Temple and Schur bounds for Mn₄ as a butterfly

All 4 sites are Mn²⁺ (s = 5/2). H = Σ J Sᵢ·Sⱼ over 5 bonds (model values, cm⁻¹):
J = 5 on 1–4
J = 4 on 1–3, 2–3, 2–4
J = 3 on 1–2
Bound E(S), the lowest energy of total spin S, and find the ground state's spin.

Bounds are rounded outwards (lower ones down, upper ones up), and the squared elements w and the terms of Schur's sum are rounded up. Errors and differences come from the printed numbers.

With S(…) summing spins, H is H₀ = 3 S₁·S₂ + 4 S(1,2)·S(3,4) plus V = S₁·S₄. If S(1,2) and S(3,4) have spins a and b, H₀ has Kambe's levels ε = −0.5 a(a+1) − 2 b(b+1) + 2 S(S+1) − 26.25. Also S₁·S₄ ≥ −(5/2)×(5/2 + 1) = −8.75.

By Weyl, a sector's nth level is at least its nth ε − 8.75; ρ is this bound for n = 2. Its first Kambe state has ⟨H⟩ = η ≥ E, where each bond of V adds J × projection factors × the dot product of the groups it joins. V's squared elements w to other states follow from 6j symbols, and only nonzero ones are listed. Temple gives E ≥ η − Σw/(ρ − η) if η < ρ. The Schur complement gives E ≥ L if L < ρ and Σ w/(ε − 8.75 − L) ≤ η − L.

S = 0, 6 multiplets: (a, b) = (5, 5) at ε = −101.25, (4, 4) at −76.25, (3, 3) at −56.25, (2, 2) at −41.25, …
  η = −101.25 + 1×(1/2)×(1/2)×(−30) = −108.75, and ρ = −85.
  To (4, 4) at −76.25: w < 1.91
  Temple: E ≥ −108.75 − 1.91/23.75 ≥ −108.8305.
  Schur: L = −108.8302 works, as 1.91/23.8302 ≤ 0.08016 ≤ 0.0802.

S = 1, 15 multiplets: (a, b) = (5, 5) at ε = −97.25, (4, 5) at −92.25, (5, 4) at −77.25, (4, 4) at −72.25, …
  η = −97.25 + 1×(1/2)×(1/2)×(−29) = −104.5, and ρ = −101.
  To (4, 5) at −92.25: w = 3/8 = 0.375
  To (5, 4) at −77.25: w = 3/8 = 0.375
  To (4, 4) at −72.25: w < 1.83334
  Temple: E ≥ −104.5 − 2.58334/3.5 ≥ −105.2381.
  Schur: L = −104.6988 works, as 0.375/3.6988 + 0.375/18.6988 + 1.83334/23.6988 ≤ 0.1013843 + 0.0200548 + 0.0773601 = 0.1987992 ≤ 0.1988.

Diagonalization certifies −108.819594 ≤ E(0) ≤ −108.819593. Errors from that upper end, relative to η − E ≈ −108.75 + 108.819593 = 0.069593, with Schur and Ritz keeping the lowest Kambe states exactly:
  Weyl: ≥ −110 (1696%)
  Temple: ≥ −108.8305 (16%)
  1 state: ≥ −108.8302 (15%), ≤ −108.75 (100%)
  2 states: ≥ −108.819636 (0.062%), ≤ −108.81926 (0.48%)
  3 states: ≥ −108.819594 (<0.01%), ≤ −108.819592 (<0.01%)
Second-order perturbation theory, −108.75 − 1.91/25 ≈ −108.8264, is too low by 9.8% of η − E.

For other spins Weyl gives E(2) ≥ −98 from (5, 5), E(3) ≥ −86 from (5, 5), E(4) ≥ −70 from (5, 5), and no less for the rest. So S = 0 is lowest, by between −104.6988 + 108.819593 = 4.120793 and −104.5 + 108.819594 = 4.319594 cm⁻¹.